Bounds on the magnetization of the Hubbard model on the diamond chain at n = 1/3

Spin-½ electrons move on an infinite one-dimensional lattice with sites A, B and C in each cell. Each cell's bonds, with the far end's cell offset in brackets, are A–B, A–C, B–A(1), C–A(1). Coordination numbers are 4 for A, and 2 for B and C.

  H = −Σ_bonds t T_ij + Σ_sites U d_i,

with T_ij = Σ_σ (c†_iσ c_jσ + h.c.), n_i = n_i↑ + n_i↓ and d_i = n_i↑ n_i↓. Here t = 1 and U = 16. There are n = 1/3 electrons per site, or 1 per cell. Let m be twice the total Sᶻ per site, and e(m) the lowest energy per site at that m. How large can m be in a ground state, with and without a field term −b m?

Bounds are rounded outwards (lower ones down, upper ones up), the lines' intercepts down and trial values Φ up; a tiny safety margin can shift even round values. Percentages come from the printed numbers, and the percentage of saturation is rounded up.

Lower bounds come from Anderson's argument. In a symmetry-averaged state equivalent terms have equal means, so one cell of H − μ Σ n_i − 2bSᶻ has the same mean as any cluster operator h with the same total coefficient for each type of term. That mean is at least the lowest level of h over all particle numbers. The equivalent sites are B ~ C. The coefficients are optimized on the sites A0 B0 C0 A1, and then on A0 B0 C0 A1 B1 C1 A2 B2, there with T_ij and S_i·S_j allowed on further pairs (S_i the spin at i), in 32 s a point. Sites are named by position, so B1 is site B of cell 1. Upper bounds are from matrix-product states of bond dimension up to 56. The gap between the two is given relative to the energy 0.712 that the lowest trial state gains over uncorrelated sites, filled at random so as to minimize just the on-site terms. These have energy 0.

At m = 1/15, with sites numbered from 1 as listed, the coefficients on four sites, at μ = −1.58 and b = 0, round to
  h = −4(T_12 + T_13 + T_24 + T_34)/4 + 16(d_1 + d_4)/2 + 32(d_2 + d_3)/2 + 1.58(n_1 + n_4)/2 + 3.16(n_2 + n_3)/2.
With 0, 1, 2, … electrons the lowest levels are about 0.00, −0.854, −0.854, 1.15, 3.66, 12.32, 21.86, 39.47, 57.48. The proved minimum gives e ≥ [−0.8537 − 1.58]/3 ≥ −0.812.

At m = 2/9, the coefficients on four sites, at μ = −0.79 and b = 0.79, round to
  h = −4(T_12 + T_13 + T_24 + T_34)/4 + 16(d_1 + d_4)/2 + 32(d_2 + d_3)/2 + 0.79(n_1 + n_4)/2 + 1.58(n_2 + n_3)/2 − 1.58(Sᶻ_1 + Sᶻ_4)/2 − 3.16(Sᶻ_2 + Sᶻ_3)/2.
The levels are about 0.00, −2.000, −2.000, −2.000, 0.00, 8.36, 17.15, 34.73, 52.74. The proved minimum gives e ≥ [−2.0001 − 0.79 + 0.79 × 2/3]/3 ≥ −0.755.

The table's other lower bounds, including all those on 8 sites, come from separate certificates that are not shown. Unless stated otherwise, what follows uses the better lower bound in each row. Full polarization is m = 1/3. Each certificate holds at every m, as a line of slope b below e(m).
m | lower bound, 4 sites | lower bound, 8 sites | upper bound | gap | the better bound's line
0 | −0.812 | −0.747 | −0.712 | 4.9% | −0.747
1/15 | −0.812 | −0.743 | −0.707 | 5.1% | −0.751 + 0.112m
1/9 | −0.812 | −0.734 | −0.698 | 5.1% | −0.767 + 0.289m
1/6 | −0.798 | −0.714 | −0.681 | 4.6% | −0.785 + 0.424m
1/5 | −0.772 | −0.700 | −0.668 | 4.5% | −0.792 + 0.457m
2/9 | −0.755 | −0.689 | −0.659 | 4.2% | −0.795 + 0.477m
1/3 | −0.667 | −0.629 | −0.600 | 4.1% | –
At full polarization any large enough b will do, so no line is listed.

Without a field, no line may lie above a trial energy at the ground state's m. Here the state with m = 0 reaches −0.712, so m ≤ (−0.712 + 0.785)/0.424 ≤ 0.18. That is 54% of saturation at most. By convexity and spin reversal e(0) is the minimum, so full polarization costs at least −0.629 + 0.712 = 0.083 and at most −0.600 + 0.747 = 0.147 per site. To beat the state with m = 1/6, saturation needs b ≥ (−0.629 + 0.681)/(1/6) ≥ 0.312.

In a field, m minimizes e − bm. A line a + sm and a trial value Φ of e − bm then require a + (s − b)m ≤ Φ.
  At b = 0.1 the state with m = 1/15 reaches −0.713, so m ≤ (−0.713 + 0.795)/(0.477 − 0.1) ≤ 0.22.
  At b = 0.2 the state with m = 1/15 reaches −0.720, so m ≤ (−0.720 + 0.795)/(0.477 − 0.2) ≤ 0.28.
  At b = 0.28 or 0.38 the table's lines give no useful limit on m.

Convexity also brackets the field that holds a given m between chords (lower limits under 0.01 are left out):
  m = 1/15: b ≤ (−0.600 + 0.743)/(4/15) ≤ 0.54
  m = 1/9: b ≤ (−0.600 + 0.734)/(2/9) ≤ 0.61
  m = 1/6: b ≤ (−0.600 + 0.714)/(1/6) ≤ 0.69
  m = 1/5: b ≥ (−0.700 + 0.712)/0.2 ≥ 0.06 and b ≤ (−0.600 + 0.700)/(2/15) ≤ 0.75
  m = 2/9: b ≥ (−0.689 + 0.707)/(7/45) ≥ 0.11 and b ≤ (−0.600 + 0.689)/(1/9) ≤ 0.81